A characteristic polynomial for Rydberg atoms with blockade on a pentagon

The bonds ⟨ij⟩ are 1–2, 1–5, 2–3, 3–4, 4–5. Each atom is 0 or 1 (excited, at energy δ), and bonded atoms are never both excited. Each allowed flip has amplitude −g. Enclose the lowest eigenvalue E₀ for
  (a) g = 3; δ = −2
  (b) g = 1; δ = −6
  (c) g = 1; δ = 2

Bounds are rounded outwards (lower ones down, upper ones up). Percentages come from the rounded numbers as printed.

(a) No off-diagonal element is positive, so by Perron–Frobenius some ground state is nonnegative and has every symmetry. Up to the site permutations (1 2 3 4 5) and (1 2)(3 5), the amplitudes (with their weights) are ψ₁ on 00000 (1), ψ₂ on 10000 (5), ψ₃ on 10100 (5). The weight w counts the configurations that share an amplitude. H is symmetric for the squared norm Σ wψ², and ⟨H⟩ = Σ wψ(Hψ)/Σ wψ². On the amplitudes, H acts as
  (Hψ)₁ = −15ψ₂
  (Hψ)₂ = −3ψ₁ − 2ψ₂ − 6ψ₃
  (Hψ)₃ = −6ψ₂ − 4ψ₃
The sums of the principal minors, size by size, are −2 − 4 = −6; −45 − 28 = −73; 180. So q(x) = det(x − H) = x³ + 6x² − 73x − 180.

Expand about a whole number just below the spectrum: q(−12 + u) = u³ − 30u² + 215u − 168. The roots u are real because H is Hermitian, and positive because the signs alternate. With cₖ the coefficient of uᵏ, Σ 1/u = −c₁/c₀ and Σ 1/u² = (c₁² − 2c₀c₂)/c₀², and each sum exceeds the term of the lowest root. Σ 1/u = 215/168 gives E₀ ≥ −11.2187 (Newton's step), and Σ 1/u² = (215² − 2·168·30)/168² gives E₀ ≥ −12 + 168/√36145 ≥ −11.1164. The quotient of the sums is a weighted mean of the roots, so E₀ ≤ −12 + 215·168/36145 ≤ −11.0006. The trial state ψ = (8, 6, 5) has Hψ = (−90, −66, −56) and ⟨H⟩ = (−720 − 1980 − 1400)/(64 + 180 + 125) = −100/9 ≤ −11.1111.

Hence −11.1164 ≤ E₀ ≤ −11.1111, a gap of 0.075% of the trial energy's depth below the best unsymmetrized configuration (at −4). Numerically (uncertified) E₀ ≈ −11.11178, so the lower bound has 87% of the slack.

(b) Now
  (Hψ)₁ = −5ψ₂
  (Hψ)₂ = −ψ₁ − 6ψ₂ − 2ψ₃
  (Hψ)₃ = −2ψ₂ − 12ψ₃
The minors add to −6 − 12 = −18; −5 + 68 = 63; 60. So q(x) = x³ + 18x² + 63x − 60.

Now q(−13 + u) = u³ − 21u² + 102u − 34. Σ 1/u = 3 gives E₀ ≥ −12.6667, and Σ 1/u² = (102² − 2·34·21)/34² gives E₀ ≥ −13 + 34/√8976 ≥ −12.6412. Their quotient gives E₀ ≤ −13 + 102·34/8976 ≤ −12.6136. The trial state ψ = (1, 3, 9) has Hψ = (−15, −37, −114) and ⟨H⟩ = (−15 − 555 − 5130)/(1 + 45 + 405) = −5700/451 ≤ −12.6385.

Hence −12.6412 ≤ E₀ ≤ −12.6385, a gap of 0.42% of the trial energy's depth below the best unsymmetrized configuration (at −12). Numerically E₀ ≈ −12.64052, so the upper bound has 75% of the slack.

(c) Now
  (Hψ)₁ = −5ψ₂
  (Hψ)₂ = −ψ₁ + 2ψ₂ − 2ψ₃
  (Hψ)₃ = −2ψ₂ + 4ψ₃
The minors add to 2 + 4 = 6; −5 + 4 = −1; −20. So q(x) = x³ − 6x² − x + 20.

Now q(−2 + u) = u³ − 12u² + 35u − 10. Σ 1/u = 7/2 gives E₀ ≥ −1.7143, and Σ 1/u² = (35² − 2·10·12)/10² gives E₀ ≥ −2 + 10/√985 ≥ −1.6814. Their quotient gives E₀ ≤ −2 + 35·10/985 ≤ −1.6446. The trial state ψ = (9, 3, 1) has Hψ = (−15, −5, −2) and ⟨H⟩ = (−135 − 75 − 10)/(81 + 45 + 5) = −220/131 ≤ −1.6793.

Hence −1.6814 ≤ E₀ ≤ −1.6793, a gap of 0.13% of the trial energy's depth below the best unsymmetrized configuration (at 0). Numerically E₀ ≈ −1.68014, so the lower bound has 60% of the slack.